Completing the square for a cosh-type well on the line

(a) A particle on the line has H = −d²/dx² + V with V = cosh²x − 36 sech²x (ħ²/2m = 1). E₀ is its lowest energy. Bound E₀ from below by factorizing H, and from above by a trial state.
(b) As in (a), with V = 2 cosh²x − 36 sech²x.
(c) As in (a), with V = 9 cosh²x − 36 sech²x.

Bounds are rounded outwards (lower ones down, upper ones up). Gaps, and the percentages by which bounds miss, come from the rounded numbers as printed.

(a) The ground state has no node, so work among even states. Put y = sech²x ∈ (0, 1], so that y′ = −2y tanh x, tanh²x = 1 − y and V = 1/y − 36y.

For real W(x), integrating ‖ψ′ + Wψ‖² by parts gives H = A†A + U, with A = d/dx + W and U = V + W′ − W². As A†A ≥ 0, E₀ ≥ inf U, and a number lies under U if the difference can be written with no negative term.

With W = a tanh x, U = 1/y − a² + (a² + a − 36)y, and inf U is largest near a = 5.62. For W = (45/8) tanh x,
  W′ = 45y/8 and W² = 2025/64 − 2025y/64
  U = 1/y − 2025/64 + 81y/64
  y(U + 1881/64) = 1 − 9y/4 + 81y²/64 = (81/64)(y − 8/9)² ≥ 0
so E₀ ≥ −1881/64 > −29.3907.

Upper bound. The mean energy of any trial state is at least E₀. The state ψ = (sech x)^a has ⟨yⁿ⁺¹⟩/⟨yⁿ⟩ = 2(a + n)/(2a + 2n + 1), and kinetic energy a²/(2a + 1). So ⟨H⟩ = a²/(2a + 1) + (2a − 1)/(2(a − 1)) − 72a/(2a + 1), which has a minimum near a = 5.66, and a = 17/3 gives E₀ ≤ 289/111 + 31/28 − 1224/37 = −91283/3108 < −29.3703.

So −29.3907 ≤ E₀ ≤ −29.3703, a gap of 0.36% of the zero-point energy (5.63). Numerically (uncertified) E₀ ≈ −29.37044. On the same scale the lower bound misses it by 0.36%, and the upper by 0.0025%. In the numerical state, ⟨A†A⟩ makes up 1% of E₀ + 1881/64 and ⟨U + 1881/64⟩ the other 99%.

(b) Put y = sech²x ∈ (0, 1], so that y′ = −2y tanh x, tanh²x = 1 − y and V = 2/y − 36y.

With W = a tanh x, U = 2/y − a² + (a² + a − 36)y, and inf U is largest near a = 5.71. For W = (86/15) tanh x,
  W′ = 86y/15 and W² = 7396/225 − 7396y/225
  U = 2/y − 7396/225 + 586y/225
  y(U + 7077/250) = 2 − 10267y/2250 + 586y²/225 = (586/225)(y − 7/8)² + (43/7200 − 2y/375) ≥ 0
so E₀ ≥ −7077/250 = −28.308.

Upper bound. The state ψ = (sech x)^a has ⟨yⁿ⁺¹⟩/⟨yⁿ⟩ = 2(a + n)/(2a + 2n + 1), and kinetic energy a²/(2a + 1). So ⟨H⟩ = a²/(2a + 1) + (2a − 1)/(a − 1) − 72a/(2a + 1), which has a minimum near a = 5.80, and a = 23/4 gives E₀ ≤ 529/200 + 42/19 − 828/25 = −21481/760 < −28.2644.

So −28.3080 ≤ E₀ ≤ −28.2644, a gap of 0.76% of the zero-point energy (5.73). Numerically (uncertified) E₀ ≈ −28.26502. On the same scale the lower bound misses it by 0.75%, and the upper by 0.011%. In the numerical state, ⟨A†A⟩ makes up 2% of E₀ + 7077/250 and ⟨U + 7077/250⟩ the other 98%.

(c) Put y = sech²x ∈ (0, 1], so that y′ = −2y tanh x, tanh²x = 1 − y and V = 9/y − 36y.

With W = a tanh x, U = 9/y − a² + (a² + a − 36)y, and inf U is largest near a = 6.34. For W = (19/3) tanh x,
  W′ = 19y/3 and W² = 361/9 − 361y/9
  U = 9/y − 361/9 + 94y/9
  y(U + 311/15) = 9 − 872y/45 + 94y²/9 = (94/9)(y − 218/235)² + 127/10575 ≥ 0
so E₀ ≥ −311/15 > −20.7334.

With W = (a + by) tanh x, U = 9/y − a² + (a² − 2ab + a − 2b − 36)y + (2ab − b² + 3b)y² + b²y³, and inf U is largest near a = 7.23 and b = −0.846. For W = (363/50 − 22y/25) tanh x,
  W′ = 451y/50 − 66y²/25 and W² = 131769/2500 − 163713y/2500 + 1694y²/125 − 484y³/625
  U = 9/y − 131769/2500 + 96263y/2500 − 2024y²/125 + 484y³/625
  y(U + 1031/50) = 9 − 80219y/2500 + 96263y²/2500 − 2024y³/125 + 484y⁴/625 = (1 − y)[(y − 3/4)²(6431/7500 − 484y/625) + (100489/7500)(y − 1011/1268)²] ≥ 0
so E₀ ≥ −1031/50 = −20.62.

Upper bound. The state ψ = (sech x)^a has ⟨yⁿ⁺¹⟩/⟨yⁿ⟩ = 2(a + n)/(2a + 2n + 1), and kinetic energy a²/(2a + 1). So ⟨H⟩ = a²/(2a + 1) + 9(2a − 1)/(2(a − 1)) − 72a/(2a + 1), which has a minimum near a = 6.62, and a = 13/2 gives E₀ ≤ 169/56 + 108/11 − 234/7 = −12685/616 < −20.5925.

A more flexible state does better. Take ψ = (1 − 4y/11)φ with φ = (sech x)^(15/2), so that ψ′/φ = (38y/11 − 15/2) tanh x. Averaging over the normalized φ², ⟨yⁿ⁺¹⟩/⟨yⁿ⟩ = (2n + 15)/(2(n + 8)), so ⟨1/y⟩ = 14/13, ⟨y⟩ = 15/16, ⟨y²⟩ = 85/96 and ⟨y³⟩ = 323/384. Then
  norm = ⟨1 − 8y/11 + 16y²/121⟩ = 1 − 15/22 + 85/726 = 158/363
  kinetic = ⟨225/4 − 4755y/44 + 7714y²/121 − 1444y³/121⟩ = 225/4 − 71325/704 + 327845/5808 − 116603/11616 = 31249/23232
  potential = ⟨9/y − 72/11 − 4212y/121 + 288y²/11 − 576y³/121⟩ = 126/13 − 72/11 − 15795/484 + 255/11 − 969/242 = −64869/6292
and E₀ ≤ (31249/23232 − 64869/6292)/(158/363) < −20.5960.

So −20.6200 ≤ E₀ ≤ −20.5960, a gap of 0.38% of the zero-point energy (6.40). Numerically (uncertified) E₀ ≈ −20.59643. On the same scale the lower bounds −20.7334 and −20.6200 miss it by 2.1% and 0.37%, and the upper bounds −20.5925 and −20.5960 by 0.061% and 0.0067%. In the numerical state, and for the last W, ⟨A†A⟩ makes up 3% of E₀ + 1031/50 and ⟨U + 1031/50⟩ the other 97%.